A Jastrow factor for the transverse-field Ising model on an infinite orthogonal-dimer chain

Each site has a spin ½ with Pauli matrices X, Y, Z, and a string is a product of these. H is the sum of h over all shifts of the site numbers by multiples of 4. Enclose the ground-state energy per cell, e₀, for
  (a) h = −2Z₁Z₂ − 2Z₁Z₃ − 3Z₂Z₃ − 3Z₂Z₄ − 3Z₃Z₄ − 2Z₄Z₅ − X₁ − 4X₂ − 4X₃ − 4X₄
  (b) h = Z₁Z₂ + Z₁Z₃ + Z₂Z₃ + Z₂Z₄ + Z₃Z₄ + Z₄Z₅ − 3X₁ − 3X₂ − 3X₃ − 3X₄
  (c) h = −Z₁Z₂ − 4Z₁Z₃ − 4Z₂Z₃ − Z₂Z₄ − Z₃Z₄ − Z₄Z₅ − 2X₁ − X₂ − 2X₃ − 2X₄

Bounds are rounded outwards (lower ones down, upper ones up). Percentages come from the rounded numbers as printed.

(a) Call a bond broken if its ZZ term is positive, and let ψ be the product of a factor x for each broken bond. No off-diagonal element of H is positive, so the least value of Hψ/ψ is a lower bound (Barta). Flipping a spin multiplies ψ by x for each of its bonds that breaks, and by 1/x for each that heals. Divide the size of each ZZ coupling into shares for its first and second site. Then Hψ/ψ is a sum over sites of a field term, the coefficient of X times those factors, and a bond term, the shares of the broken bonds minus those of the others. Each site can be minimized separately. Take
bond | x | shares of its two sites
1–2 | 3/4 | 1/2, 3/2
1–3 | 3/4 | 1/2, 3/2
2–3 | 3/4 | 3/2, 3/2
2–4 | 3/4 | 3/2, 3/2
3–4 | 3/4 | 3/2, 3/2
4–5 | 3/4 | 3/2, 1/2
Each line names a site's bonds, up to shifts, and gives its field term plus its bond term for every pattern, in binary order with 1 for broken (00, 01, 10, 11 for two bonds):
  site 1 (4–5, 1–2, 1–3), x = (3/4, 3/4, 3/4), shares (1/2, 1/2, 1/2): −27/64 − 3/2, −3/4 − 1/2, −3/4 − 1/2, −4/3 + 1/2, −3/4 − 1/2, −4/3 + 1/2, −4/3 + 1/2, −64/27 + 3/2; least −123/64
  sites 2 (1–2, 2–3, 2–4), 3 (1–3, 2–3, 3–4) and 4 (2–4, 3–4, 4–5), x = (3/4, 3/4, 3/4), shares (3/2, 3/2, 3/2): −27/16 − 9/2, −3 − 3/2, −3 − 3/2, −16/3 + 3/2, −3 − 3/2, −16/3 + 3/2, −16/3 + 3/2, −256/27 + 9/2; least −99/16
So e₀ ≥ −123/64 − 99/16 − 99/16 − 99/16 = −1311/64 ≥ −20.4844.

For an upper bound, take these blocks side by side (unnormalized, with Z = 1 on ↑), repeated every four sites:
  7|↑⟩ + |↓⟩ on site 1, with ⟨X₁⟩ = 7/25, ⟨Z₁⟩ = 24/25
  4|↑⟩ + |↓⟩ on site 2, with ⟨X₂⟩ = 8/17, ⟨Z₂⟩ = 15/17
  4|↑⟩ + |↓⟩ on site 3, with ⟨X₃⟩ = 8/17, ⟨Z₃⟩ = 15/17
  4|↑⟩ + |↓⟩ on site 4, with ⟨X₄⟩ = 8/17, ⟨Z₄⟩ = 15/17
A term's mean is the product of its parts' means in the blocks. This gives ⟨h⟩ = −2·(24/25)·(15/17) − 2·(24/25)·(15/17) − 3·(15/17)·(15/17) − 3·(15/17)·(15/17) − 3·(15/17)·(15/17) − 2·(15/17)·(24/25) − 7/25 − 4·(8/17) − 4·(8/17) − 4·(8/17) ≤ −18.0163.

Hence −20.4844 ≤ e₀ ≤ −18.0163, a gap of 14% of the trial energy's depth below the spectrum's mean (at 0). A ring of 12 sites gives −18.149 (uncertified).

(b) Take
bond | x | shares of its two sites
1–2 | 6/7 | 1/2, 1/2
1–3 | 6/7 | 1/2, 1/2
2–3 | 6/7 | 1/2, 1/2
2–4 | 6/7 | 1/2, 1/2
3–4 | 6/7 | 1/2, 1/2
4–5 | 6/7 | 1/2, 1/2
The site terms are
  sites 1 (4–5, 1–2, 1–3), 2 (1–2, 2–3, 2–4), 3 (1–3, 2–3, 3–4) and 4 (2–4, 3–4, 4–5), x = (6/7, 6/7, 6/7), shares (1/2, 1/2, 1/2): −648/343 − 3/2, −18/7 − 1/2, −18/7 − 1/2, −7/2 + 1/2, −18/7 − 1/2, −7/2 + 1/2, −7/2 + 1/2, −343/72 + 3/2; least −2325/686
So e₀ ≥ −2325/686 − 2325/686 − 2325/686 − 2325/686 = −4650/343 ≥ −13.5569.

For an upper bound, take these blocks side by side, repeated every four sites:
  |↑⟩ + |↓⟩ on site 1, with ⟨X₁⟩ = 1, ⟨Z₁⟩ = 0
  3|↑↑↑⟩ + 4|↑↑↓⟩ + 4|↑↓↑⟩ + 4|↑↓↓⟩ + 4|↓↑↑⟩ + 4|↓↑↓⟩ + 4|↓↓↑⟩ + 3|↓↓↓⟩ on sites 2, 3 and 4, with ⟨X₂⟩ = ⟨X₃⟩ = ⟨X₄⟩ = 56/57, ⟨Z₂⟩ = ⟨Z₃⟩ = ⟨Z₄⟩ = 0, ⟨Z₂Z₃⟩ = ⟨Z₂Z₄⟩ = ⟨Z₃Z₄⟩ = −7/57
This gives ⟨h⟩ = −7/57 − 7/57 − 7/57 − 3 − 3·(56/57) − 3·(56/57) − 3·(56/57) = −232/19 ≤ −12.2105.

Hence −13.5569 ≤ e₀ ≤ −12.2105, a gap of 11% of the trial energy's depth below the spectrum's mean (at 0). A ring of 12 sites gives −12.436.

(c) Take
bond | x | shares of its two sites
1–2 | 2/3 | 1/2, 1/2
1–3 | 1/2 | 3, 1
2–3 | 3/5 | 5/4, 11/4
2–4 | 3/5 | 1/4, 3/4
3–4 | 4/5 | 1/4, 3/4
4–5 | 3/4 | 3/4, 1/4
The site terms are
  site 1 (4–5, 1–2, 1–3), x = (3/4, 2/3, 1/2), shares (1/4, 1/2, 3): −1/2 − 15/4, −2 + 9/4, −9/8 − 11/4, −9/2 + 13/4, −8/9 − 13/4, −32/9 + 11/4, −2 − 9/4, −8 + 15/4; least −17/4
  site 2 (1–2, 2–3, 2–4), x = (2/3, 3/5, 3/5), shares (1/2, 5/4, 1/4): −6/25 − 2, −2/3 − 3/2, −2/3 + 1/2, −50/27 + 1, −27/50 − 1, −3/2 − 1/2, −3/2 + 3/2, −25/6 + 2; least −56/25
  site 3 (1–3, 2–3, 3–4), x = (1/2, 3/5, 4/5), shares (1, 11/4, 1/4): −12/25 − 4, −3/4 − 7/2, −4/3 + 3/2, −25/12 + 2, −48/25 − 2, −3 − 3/2, −16/3 + 7/2, −25/3 + 4; least −9/2
  site 4 (2–4, 3–4, 4–5), x = (3/5, 4/5, 3/4), shares (3/4, 3/4, 3/4): −18/25 − 9/4, −32/25 − 3/4, −9/8 − 3/4, −2 + 3/4, −2 − 3/4, −32/9 + 3/4, −25/8 + 3/4, −50/9 + 9/4; least −119/36
So e₀ ≥ −17/4 − 56/25 − 9/2 − 119/36 = −6433/450 ≥ −14.2956.

For an upper bound, take these blocks side by side, repeated every four sites:
  6|↑⟩ + |↓⟩ on site 1, with ⟨X₁⟩ = 12/37, ⟨Z₁⟩ = 35/37
  7|↑⟩ + |↓⟩ on site 2, with ⟨X₂⟩ = 7/25, ⟨Z₂⟩ = 24/25
  7|↑⟩ + |↓⟩ on site 3, with ⟨X₃⟩ = 7/25, ⟨Z₃⟩ = 24/25
  3|↑⟩ + |↓⟩ on site 4, with ⟨X₄⟩ = 3/5, ⟨Z₄⟩ = 4/5
This gives ⟨h⟩ = −(35/37)·(24/25) − 4·(35/37)·(24/25) − 4·(24/25)·(24/25) − (24/25)·(4/5) − (24/25)·(4/5) − (4/5)·(35/37) − 2·(12/37) − 7/25 − 2·(7/25) − 2·(3/5) ≤ −13.2083.

Hence −14.2956 ≤ e₀ ≤ −13.2083, a gap of 8.2% of the trial energy's depth below the spectrum's mean (at 0). A ring of 12 sites gives −13.272.